Casimir bounds for a Heisenberg magnet on a graph of nine sites and eleven bonds

Site i has spin sᵢ and spin vector Sᵢ (ħ = 1). Enclose the lowest eigenvalue E₀ of
  (a) H = S₁·S₂ + S₁·S₃ + S₂·S₄ + S₃·S₄ + S₃·S₅ + S₄·S₆ + S₄·S₇ + S₅·S₇ + S₆·S₈ + S₇·S₈ + S₈·S₉, with spin 1/2 on sites 1, 3, 5 and 6; 5/2 on sites 2, 4, 7, 8 and 9
  (b) H = S₁·S₂ + 2S₁·S₃ + S₂·S₄ + 2S₃·S₄ + S₃·S₅ + S₄·S₆ + 2S₄·S₇ + 2S₅·S₇ + S₆·S₈ + 2S₇·S₈ + S₈·S₉, with all spins 1/2
  (c) H = 5S₁·S₂ + 5S₁·S₃ + 4S₂·S₄ + 5S₃·S₄ + S₃·S₅ + S₄·S₆ + 4S₄·S₇ + S₅·S₇ + 5S₆·S₈ + S₇·S₈ + 4S₈·S₉, with spin 5/2 on sites 1, 4, 6 and 7; 1/2 on sites 2, 3, 5, 8 and 9

Bounds are rounded outwards (lower ones down, upper ones up). Percentages come from the rounded numbers as printed.

(a) Giving each term its own lowest eigenvalue, E₀ ≥ −181/4. Larger blocks can do better, and the addition of angular momenta solves some of them.

If the spins of two groups of sites add up to p ≥ q, the scalar product of their spin vectors is at least −q(p + 1). Allowing stars (a site with some of its neighbours), write H as the sum of the left sides in
  S₁·(S₂ + S₃) ≥ −(1/2)·4 = −2
  S₄·(S₂ + S₃ + S₆ + S₇) ≥ −(5/2)·7 = −35/2
  S₅·(S₃ + S₇) ≥ −2
  S₈·(S₆ + S₇ + S₉) ≥ −(5/2)·(13/2) = −65/4
So E₀ ≥ −151/4 = −37.75. Allowing bipartite blocks (two groups with every bond between them) gains nothing.

For an upper bound, take the state with
  S₁ and S₂ + S₃ (spin 3) coupled to spin 5/2 down, with scalar product −2 and ⟨S₁ᶻ⟩ = 5/14, ⟨S₂ᶻ⟩ = −50/21, ⟨S₃ᶻ⟩ = −10/21
  S₆ + S₇ + S₉ (spin 11/2) and S₈ coupled to spin 3 down, with scalar product −65/4 and ⟨S₆ᶻ⟩ = −39/88, ⟨S₇ᶻ⟩ = ⟨S₉ᶻ⟩ = −195/88, ⟨S₈ᶻ⟩ = 15/8
  S₄ᶻ = 5/2, S₅ᶻ = 1/2
In a group of sites at its largest spin p, Sᵢ acts as sᵢ/p times the group's spin, and an inner bond gives sᵢsⱼ. The moments follow from a rule: if spins p and q are coupled to total spin S with Sᶻ = S, the first has the mean z component [S(S+1) + p(p+1) − q(q+1)]/(2S + 2). A bond between separate factors of the state gives ⟨Sᵢᶻ⟩⟨Sⱼᶻ⟩. This gives ⟨H⟩ = −5/3 − 1/3 + (−50/21)·(5/2) + (−10/21)·(5/2) + (−10/21)·(1/2) + (5/2)·(−39/88) + (5/2)·(−195/88) + (1/2)·(−195/88) − 65/44 − 325/44 − 325/44 ≤ −33.3866.

Hence −37.75 ≤ E₀ ≤ −33.3866, a gap of 13% of the trial energy's depth below the spectrum's mean (at 0).

(b) Term by term, E₀ ≥ −12.

Allowing stars, write H as the sum of the left sides in
  S₅·S₇ ≥ −(1/2)·(3/2) = −3/4
  S₁·(S₂ + S₃) ≥ −(1/2)·2 = −1
  S₃·(S₁ + S₄ + S₅) ≥ −(1/2)·(5/2) = −5/4
  S₄·(S₂ + S₃ + S₆ + S₇) ≥ −(1/2)·3 = −3/2
  S₇·(S₄ + S₅ + S₈) ≥ −5/4
  S₈·(S₆ + S₇ + S₉) ≥ −5/4
The shared terms add up: 1 + 1 = 2 for S₅·S₇, S₁·S₃, S₃·S₄, S₄·S₇, S₇·S₈. So E₀ ≥ −7. Allowing bipartite blocks gains nothing.

For an upper bound, take 3a + 3b + 2c + 2d, where a = (1,2)(3,4)(5,7)(6,8), b = (1,3)(2,4)(5,7)(6,8), c = (1,2)(3,5)(4,6)(7,8), d = (1,2)(3,5)(4,7)(6,8) are products of singlets (↑↓ − ↓↑)/√2, with the free spin up. Between two of them, Sᵢ·Sⱼ is −3/4 or 3/4 times the overlap if their bonds link i to j in an odd or even number of steps, and otherwise 0. So
  ⟨a|H|a⟩ = (3/4)(−1 − 2 − 2 − 1) = −9/2
  ⟨a|b⟩ = 1/2, ⟨a|H|b⟩ = (3/8)(−1 − 2 − 1 − 2 − 2 − 1) = −27/8
  ⟨a|c⟩ = 1/4, ⟨a|H|c⟩ = (3/16)(−1 − 2 − 1 − 1 − 2 − 2 − 1 − 2) = −9/4
  ⟨a|d⟩ = 1/2, ⟨a|H|d⟩ = (3/8)(−1 − 2 − 1 − 2 − 2 − 1) = −27/8
  ⟨b|H|b⟩ = (3/4)(−2 − 1 − 2 − 1) = −9/2
  ⟨b|c⟩ = 1/8, ⟨b|H|c⟩ = (3/32)(−1 − 2 − 1 − 2 − 1 − 1 − 2 − 2 − 1 − 2) = −45/32
  ⟨b|d⟩ = 1/4, ⟨b|H|d⟩ = (3/16)(−1 − 2 − 1 − 2 − 1 − 2 − 2 − 1) = −9/4
  ⟨c|H|c⟩ = (3/4)(−1 − 1 − 1 − 2) = −15/4
  ⟨c|d⟩ = 1/2, ⟨c|H|d⟩ = (3/8)(−1 − 1 − 1 − 2 − 1 − 2) = −3
  ⟨d|H|d⟩ = (3/4)(−1 − 1 − 2 − 1) = −15/4
and ⟨H⟩ = [9·(−9/2) + 18·(−27/8) + 12·(−9/4) + 12·(−27/8) + 9·(−9/2) + 12·(−45/32) + 12·(−9/4) + 4·(−15/4) + 8·(−3) + 4·(−15/4)]/[9 + 18·(1/2) + 12·(1/4) + 12·(1/2) + 9 + 12·(1/8) + 12·(1/4) + 4 + 8·(1/2) + 4] = −5.85.

Hence −7 ≤ E₀ ≤ −5.85, a gap of 20% of the trial energy's depth below the spectrum's mean (at 0). Numerically (uncertified) E₀ ≈ −6.4403, so the upper bound has 51% of the slack.

(c) Term by term, E₀ ≥ −93.

Allowing stars, write H as the sum of the left sides in
  S₁·S₂ ≥ −(1/2)·(7/2) = −7/4
  S₆·S₈ ≥ −7/4
  3S₁·(S₂ + S₃) ≥ −3·1·(7/2) = −21/2
  S₂·(S₁ + S₄) ≥ −(1/2)·6 = −3
  S₃·(S₁ + S₄) ≥ −3
  S₃·(S₁ + S₄ + S₅) ≥ −(1/2)·(13/2) = −13/4
  2S₄·(S₂ + S₃ + S₇) ≥ −2·(5/2)·(9/2) = −45/2
  S₄·(S₂ + S₃ + S₆ + S₇) ≥ −(5/2)·7 = −35/2
  S₇·(S₄ + S₅ + S₈) ≥ −(5/2)·(9/2) = −45/4
  4S₈·(S₆ + S₉) ≥ −4·(1/2)·4 = −8
Here 1 + 3 + 1 = 5 for S₁·S₂; 1 + 4 = 5 for S₆·S₈; 3 + 1 + 1 = 5 for S₁·S₃; 1 + 2 + 1 = 4 for S₂·S₄; 1 + 1 + 2 + 1 = 5 for S₃·S₄; 2 + 1 + 1 = 4 for S₄·S₇. So E₀ ≥ −165/2 = −82.5. Allowing bipartite blocks gains nothing.

For an upper bound, take the state with
  S₁ + S₄ + S₅ (spin 11/2) and S₂ + S₃ + S₇ (spin 7/2) coupled to spin 2 down, with scalar product −91/4 and ⟨S₁ᶻ⟩ = ⟨S₄ᶻ⟩ = −65/33, ⟨S₂ᶻ⟩ = ⟨S₃ᶻ⟩ = 1/3, ⟨S₅ᶻ⟩ = −13/33, ⟨S₇ᶻ⟩ = 5/3
  S₈ and S₆ + S₉ (spin 3) coupled to spin 5/2 up, with scalar product −2 and ⟨S₆ᶻ⟩ = 50/21, ⟨S₈ᶻ⟩ = −5/14, ⟨S₉ᶻ⟩ = 10/21
This gives ⟨H⟩ = 5·(−65/44) + 5·(−65/44) + 4·(−65/44) + 5·(−65/44) − 13/44 + (−65/33)·(50/21) + 4·(−325/44) − 65/44 + 5·(−5/3) + (5/3)·(−5/14) + 4·(−1/3) ≤ −74.3380.

Hence −82.5 ≤ E₀ ≤ −74.3380, a gap of 11% of the trial energy's depth below the spectrum's mean (at 0).